Exactly solvable pieces for the mixed-spin (3/2, 1/2) Heisenberg model on the two-sublattice body-centred cubic lattice

Spins 3/2 (A sites) and 1/2 (B sites) sit on the infinite body-centred cubic lattice. Its 3D cell has two sites (A, B), and B(−1,0,0) is B shifted by (−1,0,0) cells. Each cell's eight bonds are equivalent, with J = 1: A–B, A–B(−1,0,0), A–B(0,−1,0), A–B(0,0,−1), A–B(−1,−1,0), A–B(−1,0,−1), A–B(0,−1,−1), A–B(−1,−1,−1).
H = Σ J Sᵢ·Sⱼ counts each bond once, with ħ = 1. Bound the ground-state energy per site, e.

Decimal bounds are rounded outwards (lower ones down, upper ones up). Gaps and percentages come from the printed numbers.

Let c be the mean of ⟨S·S⟩ over the bonds. There are 4 bonds per site, so e = 4c. An operator inequality on a small piece, averaged over its symmetry copies, constrains c in any state. Minimizing e under such constraints gives a lower bound. A piece's sites are numbered as listed, and a sum of spins shares its letter with its quantum number.

Single bonds allow −5/4 ≤ c ≤ 3/4 for spins 1/2 and 3/2, so e ≥ −5, with the optimum c = −5/4.

Stars.
(a) On the eight-arm star {B, A, A(1,0,0), A(0,1,0), A(0,0,1), A(1,1,0), A(1,0,1), A(0,1,1), A(1,1,1)}, K = S₂+…+S₉ and T = S₁+K give S₁·K = (1/2)T(T+1) − (1/2)K(K+1) − 3/8, with minimum −13/2 at (K, T) = (12, 23/2) (next −6 at (11, 21/2), then −11/2 at (10, 19/2)). Its eight bonds give 8c ≥ −13/2, which the last optimum's −10 violates.
By (a), e = (1/2)(8c) ≥ −13/4, now at c = −13/16.

Complete multipartite pieces.
(b) On the complete bipartite graph of 2 + 4 sites {B, B(1,0,0), A(1,0,0), A(1,1,0), A(1,0,1), A(1,1,1)}, K = S₁+S₂, L = S₃+S₄+S₅+S₆ and T = K+L give K·L = (1/2)T(T+1) − (1/2)L(L+1) − (1/2)K(K+1), with minimum −7 at (K, L, T) = (1, 6, 5) (next −6 at (1, 5, 4)). Its eight bonds give 8c ≥ −7, which the last optimum's −13/2 satisfies.
They gain nothing, as c = −13/16 still satisfies the one inequality kept for these pieces.

Trial states give upper bounds.
Put B down and A up in every cell. Then 8 of 8 bonds are antiparallel, so c = −3/4 and e ≤ −3.
On each antiparallel bond, with i up and j down, now apply exp(−2iθ SˣᵢSʸⱼ), and write s = sin θ, u = cos θ. These gates commute, and a partner of spin S shortens a site's mean spin by u^(2S). Summing 2S over a site's partners gives m = 8 (A) and 24 (B). With g = uᵐ⁻¹, a gated bond's ⟨S·S⟩ is multiplied by gᵢgⱼ + s(gᵢ + gⱼ):
  c = −(3/4)u³⁰ − (3/4)su⁷ − (3/4)su²³
At s = 0.06, c ≈ −0.7981 and e ≤ −3.1924.

Each row keeps the pieces above it, except in the last column. Gaps run from the exact fractions above to the −3.1924 of the gated state, relative to its magnitude.
pieces added | inequalities kept for these pieces (the strongest for each left side) | e ≥ | gap | e ≥ from these and single bonds
single bonds | 2 | −5.0000 | 57% | −5.0000
stars | 1 | −3.2500 | 1.8% | −3.2500
complete multipartite pieces | 1 | −3.2500 | 1.8% | −3.5000
The last column also rests on:
  for complete multipartite pieces, e = (1/2)(8c) ≥ −7/2

So −3.2500 ≤ e ≤ −3.1924.